Binary alloy on the close-packed bilayer, with V₁, V₁′, W₁ and W₂

The infinite close-packed bilayer consists of the integer points (x, y, z) with z = 0 or 1 and x − y ≡ z mod 3, with metric R² = x² + xy + y² + 2z². Each site has an occupation n = 0 or 1, and H = Σ V nᵢnⱼ + Σ W nᵢnⱼnₖ, counting each pair once, with couplings labelled by symmetry class. A solute atom has n = 1, and a host atom n = 0. W₁ acts on every image of the equilateral triangle (0,0,0), (1,1,0), (−1,2,0) (1 per site). W₂ acts on every image of the equilateral triangle (0,0,0), (1,1,0), (1,0,1) (3 per site).

class | R² | example | pairs per site
1 | 3 | (0,0,0) to (1,1,0), Δz = 0 | 3
1′ | 3 | (0,0,0) to (1,0,1), Δz = ±1 | 3/2

Bound the least energy per site E₀ at each concentration θ from 0 to 1, for (V₁, V₁′, W₁, W₂) = (20, 17, −9, −9), (6, −5, 2, −2), (4, 1, 1, 1), (12, −1, −3, 2) and (6, 7, −3, 1).

With spatial averages θ = ⟨n⟩, P = ⟨nᵢnⱼ⟩ and T = ⟨nᵢnⱼnₖ⟩, the energy per site is E = 3V₁P₁ + (3/2)V₁′P₁′ + W₁T₁ + 3W₂T₂. An inequality that holds in every state of a small cluster can be averaged over all the cluster's symmetry images. That makes it a linear constraint on these moments in any configuration, periodic or not. Below, a, b, c, … are the values on a cluster's sites, in order, and brackets give the classes of their pairs. Coexisting domains of two structures attain the chord between their points (θ, E). Kanamori's method proves a chord to be E₀ by writing E minus the chord as a sum of nonnegative terms.

For (20, 17, −9, −9), E = 60P₁ + (51/2)P₁′ − 9T₁ − 27T₂. A search of periodic cells suggests these structures, with moments (θ, P₁, P₁′, T₁, T₂):
I: the pure host; (0, 0, 0, 0, 0); E = 0
II: solute atoms only at (0,0,0), (0,2,1), with periods (2,2,0), (−2,4,0) (8-site cell); (1/4, 0, 0, 0, 0); E = 0
III: solute atoms only where x ≡ 0 mod 3 (6-site cell); (1/3, 0, 1/9, 0, 0); E = 17/6
IV: solute atoms only where x + y + z ≡ 0 mod 2 (4-site cell); (1/2, 1/6, 1/3, 0, 1/6); E = 14
V: host atoms only where x + y ≡ 0 mod 3 (6-site cell); (2/3, 1/3, 4/9, 0, 2/9); E = 76/3
VI: the pure solute; (1, 1, 1, 1, 1); E = 99/2

On the equilateral triangle a (0,0,0), b (1,1,0), c (−1,2,0) [all pairs in class 1; abc in T₁], ⟨ab(1−c) + ac(1−b) + bc(1−a)⟩ = 3P₁ − 3T₁, so L₁ = P₁ − T₁ ≥ 0.
On the equilateral triangle a (0,0,0), b (1,1,0), c (1,0,1) [ab in class 1; abc in T₂], L₂ = ⟨ab(1−c)⟩ = P₁ − T₂ ≥ 0.
Chord I–II is exact, as E = 9L₁ + 27L₂ + 24P₁ + (51/2)P₁′ ≥ 0.
On the regular tetrahedron a (2,−1,0), b (0,0,0), c (1,1,0), d (1,0,1) [ab, ac, bc in class 1; ad, bd, cd in 1′; abd, acd, bcd in T₂], L₃ = ⟨abc(1−d) + (1−a)(1−b)(1−c)(1−d)⟩ = 1 − 4θ + 3P₁ + 3P₁′ − 3T₂ ≥ 0.
Chord II–III is exact, as E − (34θ − 17/2) = 9L₁ + (3/2)L₂ + (17/2)L₃ + 24P₁ ≥ 0.
On the sites of L₁, L₄ = ⟨(1−a)(1−b)(1−c)⟩ = 1 − 3θ + 3P₁ − T₁ ≥ 0.
Chord III–IV is exact, as E − (67θ − 39/2) = (3/2)L₂ + (17/2)L₃ + 11L₄ + 2T₁ ≥ 0.
On (0,0,0), (1,1,0), (1,0,1) [ac, bc in class 1′; abc in T₂], L₅ = ⟨c(1−a)(1−b)⟩ = θ − 2P₁′ + T₂ ≥ 0.
Chord IV–V is exact, as E − (68θ − 20) = (19/2)L₃ + (21/2)L₄ + (3/2)L₅ + (3/2)T₁ ≥ 0.
On (0,0,0), (1,1,0) [in class 1], L₆ = ⟨(1−a)(1−b)⟩ = 1 − 2θ + P₁ ≥ 0.
Chord V–VI is exact, as E − ((145/2)θ − 23) = (19/2)L₃ + 9L₄ + (3/2)L₅ + (9/2)L₆ ≥ 0.

The formation energies E − (99/2)θ are −99/8 (II), −41/3 (III), −43/4 (IV) and −23/3 (V). A linear program at fixed θ also bounds E₀, starting from the range that the one-site moment leaves each term alone (Fréchet's inequalities). The table gives its bound at the θ of II, III, IV and V as larger clusters are admitted, and the worst gap there, relative to the 16/3 by which III beats a random arrangement with the same θ, which has E = 49/6.

θ | 1/4 | 1/3 | 1/2 | 2/3 | gap
each term alone (Fréchet) | −9 | −12 | −18 | 9/2 | 600%
plus L on ≤ 3 sites | 0 | 0 | 11/2 | 39/2 | 159%
plus L on ≤ 4 sites | 0 | 17/6 | 14 | 76/3 | 0

For (6, −5, 2, −2), E = 18P₁ − (15/2)P₁′ + 2T₁ − 6T₂. The candidates are:
I: θ = 0, E = 0
III: θ = 1/3, E = −5/6
IV: θ = 1/2, E = −1/2
VII: host atoms only where 4x − y ≡ 0, 1, 4, 6, 9, 10 mod 21 (14-site cell); (4/7, 2/7, 3/7, 0, 2/7); E = 3/14
V: θ = 2/3, E = 4/3
VI: θ = 1, E = 13/2

On the regular tetrahedron a (2,−1,0), b (0,0,0), c (1,1,0), d (1,0,1) [ab, ac, bc in 1; ad, bd, cd in 1′], the integer N = a+b+c−d has ⟨N⟩ = 2θ and ⟨N²⟩ = 4θ + 6P₁ − 6P₁′, so N(N−1) ≥ 0 gives L₇ = θ + 3P₁ − 3P₁′ ≥ 0.
Chord I–III is exact, as E + (5/2)θ = 6L₂ + (5/2)L₇ + (9/2)P₁ + 2T₁ ≥ 0.
Chord III–IV is exact, as E − (2θ − 3/2) = 6L₂ + (3/2)L₄ + (5/2)L₇ + (7/2)T₁ ≥ 0.
Chord IV–VII is exact, as E − (10θ − 11/2) = (3/2)L₂ + (11/2)L₃ + 12L₅ + 2T₁ ≥ 0.
On the sites of L₁, ⟨a(1−b)(1−c) + b(1−a)(1−c) + c(1−a)(1−b)⟩ = 3θ − 6P₁ + 3T₁, so L₈ = θ − 2P₁ + T₁ ≥ 0.
Chord VII–V is exact, as E − ((47/4)θ − 13/2) = (13/2)L₃ + (27/2)L₅ + (3/4)L₈ + (5/4)T₁ ≥ 0.
Chord V–VI is exact, as E − ((31/2)θ − 9) = (13/2)L₃ + (27/2)L₅ + (5/2)L₆ + 2L₈ ≥ 0.
The formation energies E − (13/2)θ are −3 (III), −15/4 (IV), −7/2 (VII) and −3 (V). At θ = 1/2 the linear program's bound, with Fréchet's inequalities always kept, drops from −1/2 to −5/8 without L₂. No other single L matters there.

For (4, 1, 1, 1), E = 12P₁ + (3/2)P₁′ + T₁ + 3T₂. The candidates are:
I: θ = 0, E = 0
II: θ = 1/4, E = 0
III: θ = 1/3, E = 1/6
VIII: solute atoms only where x + y ≡ 0 mod 2 (4-site cell); (1/2, 1/6, 1/6, 0, 0); E = 9/4
V: θ = 2/3, E = 16/3
IX: host atoms only at (0,0,0), (0,2,1), with periods (2,2,0), (−2,4,0) (8-site cell); (3/4, 1/2, 1/2, 1/4, 1/4); E = 31/4
VI: θ = 1, E = 35/2

Chord I–II is exact, as E = 12P₁ + (3/2)P₁′ + T₁ + 3T₂ ≥ 0.
Chord II–III is exact, as E − (2θ − 1/2) = (1/2)L₃ + (21/2)P₁ + T₁ + (9/2)T₂ ≥ 0.
Chord III–VIII is exact, as E − ((25/2)θ − 4) = (1/2)L₃ + (7/2)L₄ + (9/2)T₁ + (9/2)T₂ ≥ 0.
On (0,0,0), (1,1,0), (1,0,1) [ab in 1; ac, bc in 1′; abc in T₂], L₉ = ⟨(1−a)(1−b)(1−c)⟩ = 1 − 3θ + P₁ + 2P₁′ − T₂ ≥ 0.
On the regular tetrahedron a (2,−1,0), b (0,0,0), c (1,1,0), d (1,0,1) [ad, bd, cd in class 1′; abd, acd, bcd in T₂], L₁₀ = ⟨abcd + d(1−a)(1−b)(1−c)⟩ = θ − 3P₁′ + 3T₂ ≥ 0.
Chord VIII–V is exact, as E − ((37/2)θ − 7) = (5/2)L₄ + (9/2)L₉ + (5/2)L₁₀ + (7/2)T₁ ≥ 0.
Chord V–IX is exact, as E − (29θ − 14) = (19/2)L₆ + L₈ + (9/2)L₉ + (5/2)L₁₀ ≥ 0.
On the sites of L₉, ⟨a(1−b)(1−c) + b(1−a)(1−c)⟩ = 2θ − 2P₁ − 2P₁′ + 2T₂, so L₁₁ = θ − P₁ − P₁′ + T₂ ≥ 0.
Chord IX–VI is exact, as E − (39θ − 43/2) = 17L₆ + L₈ + (9/2)L₉ + (15/2)L₁₁ ≥ 0.
The formation energies E − (35/2)θ are −35/8 (II), −17/3 (III), −13/2 (VIII), −19/3 (V) and −43/8 (IX). At θ = 2/3 the linear program's bound drops from 16/3 to 29/6 without L₉ and 9/2 without L₁₀. No other single L matters there.

For (12, −1, −3, 2), E = 36P₁ − (3/2)P₁′ − 3T₁ + 6T₂. The candidates are:
I: θ = 0, E = 0
III: θ = 1/3, E = −1/6
VIII: θ = 1/2, E = 23/4
V: θ = 2/3, E = 38/3
IX: θ = 3/4, E = 18
VI: θ = 1, E = 75/2

Chord I–III is exact, as E + (1/2)θ = 3L₁ + (1/2)L₇ + (63/2)P₁ + 6T₂ ≥ 0.
Chord III–VIII is exact, as E − ((71/2)θ − 12) = 12L₄ + (1/2)L₁₀ + 9T₁ + (9/2)T₂ ≥ 0.
Chord VIII–V is exact, as E − ((83/2)θ − 15) = (21/2)L₄ + (9/2)L₉ + (7/2)L₁₀ + (15/2)T₁ ≥ 0.
Chord V–IX is exact, as E − (64θ − 30) = 3L₄ + (45/2)L₆ + (9/2)L₉ + (7/2)L₁₀ ≥ 0.
Chord IX–VI is exact, as E − (78θ − 81/2) = 3L₄ + 33L₆ + (9/2)L₉ + (21/2)L₁₁ ≥ 0.
The formation energies E − (75/2)θ are −38/3 (III), −13 (VIII), −37/3 (V) and −81/8 (IX).

For (6, 7, −3, 1), E = 18P₁ + (21/2)P₁′ − 3T₁ + 3T₂. The candidates are:
I: θ = 0, E = 0
II: θ = 1/4, E = 0
III: θ = 1/3, E = 7/6
VIII: θ = 1/2, E = 19/4
X: host atoms only where x − y ≡ 0, 4 mod 9 (6-site cell); (2/3, 4/9, 1/3, 1/3, 1/9); E = 65/6
IX: θ = 3/4, E = 57/4
VI: θ = 1, E = 57/2

Chord I–II is exact, as E = 3L₁ + 15P₁ + (21/2)P₁′ + 3T₂ ≥ 0.
Chord II–III is exact, as E − (14θ − 7/2) = 3L₁ + (7/2)L₃ + (9/2)P₁ + (27/2)T₂ ≥ 0.
On the regular octahedron a (0,0,0), b (1,1,0), c (−1,2,0), d (1,0,1), e (−1,1,1), f (0,2,1), add these lines, whose means follow the arrows:
  −(a + b + c + d + e + f) → −6θ
  ab + ac + bc + de + df + ef → 6P₁
  −2(abc + def) → −4T₁
  abd + ace + ade + bcf + bdf + cef → 6T₂
Over 2⁶ states the least sum is −2, so L₁₂ = 1 − 3θ + 3P₁ − 2T₁ + 3T₂ ≥ 0.
Chord III–VIII is exact, as E − ((43/2)θ − 6) = (7/2)L₃ + 2L₄ + (1/2)L₁₂ + 12T₂ ≥ 0.
Chord VIII–X is exact, as E − ((73/2)θ − 27/2) = (3/2)L₄ + (45/4)L₉ + 4L₁₀ + (3/4)L₁₂ ≥ 0.
Chord X–IX is exact, as E − (41θ − 33/2) = 3L₄ + (27/2)L₉ + 4L₁₀ + (9/2)L₁₁ ≥ 0.
Chord IX–VI is exact, as E − (57θ − 57/2) = 3L₄ + 12L₆ + (27/2)L₉ + (33/2)L₁₁ ≥ 0.
The formation energies E − (57/2)θ are −57/8 (II), −25/3 (III), −19/2 (VIII), −49/6 (X) and −57/8 (IX).

The searches whose results were kept took 0.9 s.